Beyond T2 with three-electron density matrices: oxalyl fluoride (C₂F₂O₂) with C–F at 1.6 Å, (8e, 8o)

The model geometry is planar C2h, with these bond lengths in Å: C1–F1, C2–F2 1.34; C1–O1, C2–O2 1.18; C1–C2 1.53. Angles: F1–C1–C2 110°, O1–C1–C2 128°. Dihedral: F1–C1–C2–F2 180°. From there C1–F1 and C2–F2 are set to 1.6 Å, the pieces moving rigidly. H is the Coulomb Hamiltonian of 8 electrons in the 8 natural orbitals of a ¹Ag CASSCF/6-31G solution, with 19 inner orbitals (9 ag, 1 bg, 1 au, 8 bu) kept full. This finite model is defined by its integrals in double precision, and its lower bounds say nothing about the continuum.

Orbitals (C2h labels; main atomic weights):
1 (bu): σ(C–F); F 2p 63%, C 2p 21%
2 (ag): σ(C–F); F 2p 75%, C 2p 20%
3 (au): π(C–O, C–C); O 2p 51%, C 2p 48%
4 (bg): π(C–O); O 2p 69%, C 2p 31%
5 (au): π*(C–O); C 2p 50%, O 2p 48%
6 (bu): σ*(C–F, C–C); F 2p 34%, C 2p 30%, C 2s 24%
7 (bg): π*(C–O, C–C); C 2p 67%, O 2p 30%
8 (ag): σ*(C–F); C 2p 48%, F 2p 23%

The determinant Φ with occupations |22220000⟩ lies at −424.0680 hartree. E is H's lowest singlet eigenvalue, in millihartree (mEh) from there, and −E will be called the correlation energy. How much of the gap that the two-electron conditions leave do the four three-electron conditions close, and which of them matter?

Energy bounds are rounded outwards (lower ones down, upper ones up). The gaps and percentages that follow come from the printed numbers, except the last sentence's shares, which are rounded to add up to 100%.

⟨H⟩ is linear in the one- and two-electron density matrices (the moments), so its minimum under conditions that every state obeys is a lower bound, here certified in interval arithmetic. The minimizing moments are called the optimum. With annihilators a, occupations n = a†a and their total N, ⟨B†B⟩ ≥ 0 for any linear combination B of monomials aa (D), a†a† (Q) or a†a (G). For aaa (T1) or a†aa (T2), the three-electron terms cancel in ⟨B†B + BB†⟩ ≥ 0. The moments are spin-invariant, and obey the sum rules ⟨X(N − 8)⟩ = ⟨XS_z⟩ = 0 for X = 1 or a†a.

Full CI (468 ¹Ag functions) gives a state Ψ with the leading weights |22220000⟩ 0.853, |22111010⟩ 0.038, |11220101⟩ 0.025, |22202000⟩ 0.022, |22022000⟩ 0.011, |20220200⟩ 0.011. Ψ proves E ≤ −164.6565 and is numerically exact, so a lower bound's gap to that is its own slack. With two-electron moments alone:
conditions | E ≥ | gap | gap over −E | seconds
DQG | −171.95 | 7.2935 | 4.4% | 0.1
DQG+T1 | −166.483 | 1.8265 | 1.1% | 0.3
DQG+T1+T2 | −164.8022 | 0.1457 | 0.088% | 1.7

T1 and T2 each ask only that a sum of two squares be positive. With three-electron moments as further unknowns, each square can be held positive alone: ⟨B†B⟩ ≥ 0 for B of type aaa (D3) and a†a†a† (Q3), which add up to T1, and a†aa (E3) and a†a†a (F3), which add up to T2. The sum rules, now also with X = a†a†aa, tie the 56 electron triples to the 28 pairs. The unknowns grow from 316 to 4,348, and the new conditions are matrices of these sizes, by spatial symmetry.
operators | ag | bg | au | bu
D3, Q3, spin 1/2 | 42 | 42 | 42 | 42
D3, Q3, spin 3/2 | 14 | 14 | 14 | 14
E3, F3, spin 1/2 | 128 | 128 | 128 | 128
E3, F3, spin 3/2 | 56 | 56 | 56 | 56

Each line below adds some of them to DQG+T1+T2. An eigenvalue is the least value of a condition's mean square over B with coefficients of norm 1, and the last column has those below −10⁻⁵ of the conditions left out, at the optimum found. That optimum is uncertified. Its three-electron moments do not enter ⟨H⟩ and need not be unique, so one violated inequality can sometimes be mended at no cost, even where the whole condition cannot.
added | E ≥ | gap over −E | share of the DQG+T1+T2 gap closed | seconds | eigenvalues
D3 and Q3 | −164.8014 | 0.088% | 0.5% | 56 | E3 −0.0046, F3 −0.0045
E3 | −164.7201 | 0.039% | 56% | 52 | D3 −0.00001, Q3 −0.00076, F3 −0.00091
F3 | −164.7236 | 0.041% | 54% | 50 | D3 −0.0011, Q3 −0.00001, E3 −0.0017
E3 and F3 | −164.6787 | 0.013% | 85% | 57 | –
all four | −164.6781 | 0.013% | 85% | 59 | –

With D3 and Q3, the optimum violates E3, for example on orbitals 1 [σ(C–F)], 6 [σ*(C–F, C–C)] and 8 [σ*(C–F)]. Take B₁ = a†₈↓a₆↑a₁↑ and B₂ = a†₁↓a₈↑a₆↑.
rounded mean of | Ψ | optimum
B₁†B₁ = n₁↑n₆↑(1−n₈↓) = n₁↑n₆↑ − n₁↑n₆↑n₈↓ | 0.01268 | 0.01266
B₂†B₂ = (1−n₁↓)n₆↑n₈↑ | 0.00084 | 0.00059
B₁†B₂ = n₆↑a†₁↑a†₁↓a₈↓a₈↑ | −0.00316 | −0.00321
In the last column the cross term's size exceeds the Cauchy–Schwarz limit √(0.01266×0.00059) = 0.00273. For B = B₁ + 3B₂, ⟨B†B⟩ = 0.01266 + 9×0.00059 − 6×0.00321 = −0.00129, against 0.00128 in Ψ. T2 lets this pass, because the optimum's ⟨BB†⟩ is about 8.1, which makes up for it. Imposing this 2×2 block alone gains next to nothing.

With E3, the optimum violates F3, for example on orbitals 1, 2 [σ(C–F)], 3 [π(C–O, C–C)], 6 [σ*(C–F, C–C)] and 8 [σ*(C–F)]. Take B₁ = a†₆↓a†₈↑a₃↓, B₂ = a†₆↑a†₈↓a₃↓, B₃ = a†₁↓a†₂↑a₃↓ and B₄ = a†₁↑a†₂↓a₃↓.
rounded mean of | Ψ | optimum
B₁†B₁ = n₃↓(1−n₆↓)(1−n₈↑) = n₃↓ − n₃↓n₆↓ − n₃↓n₈↑ + n₃↓n₆↓n₈↑ | 0.91475 | 0.91464
B₂†B₂ = n₃↓(1−n₆↑)(1−n₈↓) | 0.91467 | 0.91454
B₃†B₃ = (1−n₁↓)(1−n₂↑)n₃↓ | 0.01405 | 0.01375
B₄†B₄ = (1−n₁↑)(1−n₂↓)n₃↓ | 0.01405 | 0.01372
B₁†B₂ = n₃↓a†₆↑a†₈↓a₈↑a₆↓ | −0.01320 | −0.01320
B₁†B₃ = n₃↓a†₁↓a†₂↑a₈↑a₆↓ | −0.08201 | −0.08194
B₁†B₄ = n₃↓a†₁↑a†₂↓a₈↑a₆↓ | 0.07685 | 0.07674
B₂†B₃ = n₃↓a†₁↓a†₂↑a₈↓a₆↑ | 0.07683 | 0.07670
B₂†B₄ = n₃↓a†₁↑a†₂↓a₈↓a₆↑ | −0.08202 | −0.08191
B₃†B₄ = n₃↓a†₁↑a†₂↓a₂↑a₁↓ | −0.01320 | −0.01292
For B = B₁ − B₂ + 6B₃ − 6B₄, the last column gives ⟨B†B⟩ = 0.91464 + 0.91454 + 36×0.01375 + 36×0.01372 + 2×0.01320 − 12×0.08194 − 12×0.07674 − 12×0.07670 − 12×0.08191 + 72×0.01292 = −0.03274, against 0.00530 in Ψ. T2 lets this pass, because the optimum's ⟨BB†⟩ is about 2.7, which makes up for it. Imposing this 4×4 block alone gains next to nothing.

With F3, the optimum violates E3, for example on orbitals 3 [π(C–O, C–C)], 4 [π(C–O)], 5 [π*(C–O)], 7 [π*(C–O, C–C)] and 8 [σ*(C–F)]. Take B₁ = a†₈↓a₄↓a₃↑, B₂ = a†₈↓a₄↑a₃↓, B₃ = a†₈↓a₇↓a₅↑ and B₄ = a†₈↓a₇↑a₅↓.
rounded mean of | Ψ | optimum
B₁†B₁ = n₃↑n₄↓(1−n₈↓) = n₃↑n₄↓ − n₃↑n₄↓n₈↓ | 0.90573 | 0.90555
B₂†B₂ = n₃↓n₄↑(1−n₈↓) | 0.90560 | 0.90541
B₃†B₃ = n₅↑n₇↓(1−n₈↓) | 0.02151 | 0.02120
B₄†B₄ = n₅↓n₇↑(1−n₈↓) | 0.02149 | 0.02108
B₁†B₂ = (1−n₈↓)a†₃↑a†₄↓a₄↑a₃↓ | −0.01953 | −0.01954
B₁†B₃ = (1−n₈↓)a†₃↑a†₄↓a₇↓a₅↑ | 0.10215 | 0.10209
B₁†B₄ = (1−n₈↓)a†₃↑a†₄↓a₇↑a₅↓ | −0.09239 | −0.09235
B₂†B₃ = (1−n₈↓)a†₃↓a†₄↑a₇↓a₅↑ | −0.09239 | −0.09232
B₂†B₄ = (1−n₈↓)a†₃↓a†₄↑a₇↑a₅↓ | 0.10214 | 0.10206
B₃†B₄ = (1−n₈↓)a†₅↑a†₇↓a₇↑a₅↓ | −0.01952 | −0.01919
For B = B₁ − B₂ − 5B₃ + 5B₄, the last column gives ⟨B†B⟩ = 0.90555 + 0.90541 + 25×0.02120 + 25×0.02108 + 2×0.01954 − 10×0.10209 − 10×0.09235 − 10×0.09232 − 10×0.10206 + 50×0.01919 = −0.02166, against 0.01069 in Ψ. T2 lets this pass, because the optimum's ⟨BB†⟩ is about 1.1, which makes up for it. Imposing this 4×4 block alone gains next to nothing.

The optima can be compared with Ψ. In this selection, n with no arrow counts both spins, and S is an orbital's spin.
rounded mean of | Ψ | all four | DQG+T1+T2 | DQG
n₁ | 1.943 | 1.943 | 1.943 | 1.940
n₂ | 1.935 | 1.934 | 1.934 | 1.930
n₃ | 1.918 | 1.918 | 1.918 | 1.916
n₄ | 1.895 | 1.895 | 1.895 | 1.888
n₅ | 0.117 | 0.117 | 0.117 | 0.123
n₆ | 0.073 | 0.073 | 0.073 | 0.076
n₇ | 0.070 | 0.070 | 0.071 | 0.074
n₈ | 0.050 | 0.050 | 0.050 | 0.053
a†₅↑a†₅↓a₄↓a₄↑ | −0.148 | −0.149 | −0.149 | −0.163
a†₆↑a†₆↓a₂↓a₂↑ | −0.108 | −0.108 | −0.109 | −0.121
a†₅↑a†₅↓a₃↓a₃↑ | −0.108 | −0.108 | −0.108 | −0.109
S₃·S₄ | −0.030 | −0.030 | −0.030 | −0.025
S₁·S₂ | −0.021 | −0.021 | −0.021 | −0.016

So −164.6781 ≤ E ≤ −164.6565. The three-electron conditions divide the gap by about 0.1457/0.0216 = 6.7, for 35 times the run time. What is left is the sum of the certificate's squares in Ψ. In the one found, before rounding, E3 holds 50%, F3 holds 46%, D3 holds 3% and the others 1%.